Delsarte–Yudin bounds for 5 particles on the sphere S² with the flat-topped repulsion exp(−(r/1.5)³)

N = 5 classical particles lie on the unit sphere in ℝ³, and r is the chord between two. The energy E sums exp(−(r/1.5)³) over all 10 pairs, and E₀ is its minimum. Particles may coincide.

Bounds, including those on the energy's second difference in N, are rounded outwards (lower ones down, upper ones up). Gaps and the slack on the trial come from the printed bounds.

Write exp(−(r/1.5)³) as f(t), with t = x·y = 1 − r²/2. The zonal polynomials of S² are P₁ = t, P₂ = (3t² − 1)/2, P₃ = (5t³ − 3t)/2, P₄ = (35t⁴ − 30t² + 3)/8, P₅ = (63t⁵ − 70t³ + 15t)/8, … By the addition theorem, each structure factor S_k = 1 + (2/5) Σ_pairs P_k(t) is a sum of squares. For h = Σ c_k P_k,
E = 12.5 c₀ − 2.5 h(1) + Σ_pairs (f − h) + 2.5 Σ_(k≥1) c_k S_k,
so E₀ ≥ 12.5 c₀ − 2.5 h(1) if h ≤ f and c₁, c₂, … ≥ 0. Numerically f = 0.484 + 0.498 P₁ + 0.0874 P₂ − 0.0371 P₃ − 0.0220 P₄ − 0.00592 P₅ − 0.00167 P₆ + … The negative P₃ term rules out h = f.

Linear programs find h, and interval arithmetic proves h ≤ f. The dual optimum (uncertified) gives a particle w partners at each contact point t, and its first negative S_k shows the least degree worth trying next.
degree | t (w) with w ≥ 0.01 | f(t) | lower bound | next S_k ≤ −0.002 (k ≤ 30) | seconds
1 | −0.25 (4) | 0.31 | 3.099 | S₂ = −0.63 | 0.1
2 | −0.333 (3.8), 1 (0.25) | 0.275, 1 | 3.204 | – | 0.08

The best of 300 descents has, numerically, the point group D3h and 2 kinds of site (3 + 2). Its pairs lie at t = −1 (×1), −1/2 (×3), 0 (×6), where f = 0.09345, 0.2145, 0.4326. Its S_k start 0, 0.050, 1.1, 2.0, 0.49, 1.0. Its verified energy gives 3.204 ≤ E₀ ≤ 3.333. Random positions average 4.841, so the correlation energy (the amount that the upper bound saves) is 1.508. Relative to the correlation energy, the gap is 16% at degree 1 and 8.6% at 2.

A short certificate is exactly
h = 0.455 + 0.47 P₁ + 0.07 P₂,
with h ≤ f proved on 11 subintervals. It has h(1) = 0.995 against f(1) = 1, so E₀ ≥ 3.200. Its slack on the trial is 0.133. From unrounded values, S₂ supplies 6.6% of that. The table shares out the rest, assigning the trial's pairs to the nearest local minimum of f − h.
t | P₁, P₂ | f | h | pairs | share of slack
−0.331 | −0.331, −0.336 | 0.276 | 0.276 | 10 | 93.4%
1 | 1, 1 | 1.000 | 0.995 | 0 | 0%

The same h gives E₀ ≥ 0.2275N² − 0.4975N for every N.
N | lower | trial's sites × occupancy | upper
3 | 0.5550 | 3×1 | 0.6435
4 | 1.65000 | 4×1 | 1.65119
5 | 3.200 | 5×1 | 3.333
6 | 5.205 | 1×2 + 4×1 | 5.416
7 | 7.665 | 3×2 + 1×1 | 7.813
With the best bounds for 5, this puts E₀(6) − 2E₀(5) + E₀(4) between 0.18 and 0.66.